Band bottom of a hexagonal array of antidots with plane group p6

A particle in the infinite continuum has H = −∇²/(4π²) + V. The cell is spanned by two unit vectors 120° apart. With centres in fractional coordinates, V = 3 in discs of radius 0.11 centred at (1/60, 0.35), (1/3, 59/60), (0.35, 1/3), (0.65, 2/3), (2/3, 1/60) and (59/60, 0.65); and V = 0 elsewhere. Bound its least energy E₀.

Bounds are rounded outwards (lower ones down, upper ones up), and each term in a sum's upper bound is rounded up. Percentage widths come from the printed numbers.

The discs fill f = 6×π×0.11²/(√3/2) ≈ 0.263364 of the cell. So ⟨V⟩ ≈ 0.79009, its variance is σ² ≈ 1.746, and 0 ≤ E₀ ≤ 0.791. Wave vectors are listed in the reciprocal basis, so exp(2πi G·r) is periodic for integers G = (h, j), and |G|² = (4/3)[h² + hj + j²]. The ground state is periodic, and every wave but the constant has kinetic energy t = |G|² ≥ 4/3. Temple's bound is ⟨V⟩ − σ²/(4/3 − ⟨V⟩) ≥ −2.43, no better than min V. Capping all those t at 4/3 lowers H to 4/3 + V minus 4/3 times the projector on the constant. So E is a lower bound if 4/3 + V − E is positive, with harmonic mean at least 4/3. At E = 0.258 that mean is 1/(0.263364/(4/3 + 2.742) + 0.736636/(4/3 − 0.258)) ≈ 1.3339.

The Fourier coefficients are V(G) = V f F S, where F = 2J₁(x)/x at x = 2π|G| × radius, and S is the mean of exp(−2πi G·r) over the centres. Let w sum |V(G)|² over a set of equivalent G, so that by Parseval the w total σ². Off the constant, H ≥ t, so by the Schur complement any E below 4/3 with Σ w/(t − E) ≤ ⟨V⟩ − E is a lower bound. Try E = 0.536, with F and w calculated from unrounded values:

G | count | t | x | F | S | w | w/(t − 0.536) ≤
(1, 0) | 6 | 4/3 | 0.80 | 0.922 | −0.031 | 0.00308 | 0.0039
(1, 1) | 6 | 4 | 1.38 | 0.779 | −0.494 | 0.5557 | 0.1605
(2, 0) | 6 | 16/3 | 1.60 | 0.714 | 0.056 | 0.00606 | 0.0013
(1, 2) | 6 | 28/3 | 2.11 | 0.537 | 0.159 | 0.0274 | 0.0032
(2, 1) | 6 | 28/3 | 2.11 | 0.537 | −0.118 | 0.0149 | 0.0017
(3, 0) | 6 | 12 | 2.39 | 0.436 | 0.967 | 0.6650 | 0.0581
(2, 2) | 6 | 16 | 2.76 | 0.305 | −0.481 | 0.0805 | 0.0053
(1, 3) | 6 | 52/3 | 2.88 | 0.266 | 0.039 | 0.000410 | 0.0001
(3, 1) | 6 | 52/3 | 2.88 | 0.266 | −0.186 | 0.00919 | 0.0006

The remaining 0.384, or 22% of σ², has t ≥ 64/3 and adds at most 0.0185. The total, 0.2532, is under ⟨V⟩ − E ≥ 0.2540, so E₀ ≥ 0.536, which beats 0.258.

Now keep all waves below t = Λ, and write [g] for a function's matrix in them. Schur's bound subtracts ([V²] − [V]²)/(Λ − E) from [V]. Capping the kinetic energy at Λ replaces [V] by [1/(Λ + V − E)]⁻¹ − Λ + E, since a positive g is at least [1/g]⁻¹. Either way, E is a lower bound if t plus that matrix has no eigenvalue below E.

waves | Λ | Ritz (upper) | Schur | capped | width/(⟨V⟩ − E₀) | time
1 | 4/3 | 0.80 | −0.29 | 0.25 | 302% | 2 ms
7 | 4 | 0.79 | 0.31 | 0.48 | 170% | 3 ms
19 | 28/3 | 0.651 | 0.557 | 0.571 | 44% | 3 ms
73 | 28 | 0.612 | 0.600 | 0.600 | 6.6% | 8 ms
199 | 76 | 0.6089 | 0.6064 | 0.6064 | 1.4% | 38 ms
595 | 676/3 | 0.60823 | 0.60773 | 0.60774 | 0.27% | 0.5 s

So 0.60774 ≤ E₀ ≤ 0.60823. From 73 waves on, the width falls about as Λ^−1.5. The Ritz state has kinetic energy 0.15, and 15% of its weight in the discs, which fill 26%.

Second-order perturbation theory has Σw/t ≈ 0.0023 + 0.1389 + 0.0011 + 0.0029 + 0.0016 + 0.0554 + 0.0050 + 2×10⁻⁵ + 0.0005, plus at most 0.0180. Its energy, in [0.564, 0.583], is provably too low.

At other strengths:

V scaled by | ⟨V⟩ | capped, one wave | E₀ from 199 waves
−1 | −0.790 | −2.156 | [−1.0276, −1.0233]
0.25 | 0.198 | 0.135 | [0.1846, 0.1849]
1 | 0.790 | 0.258 | [0.6064, 0.6089]
4 | 3.160 | 0.323 | [1.313, 1.330]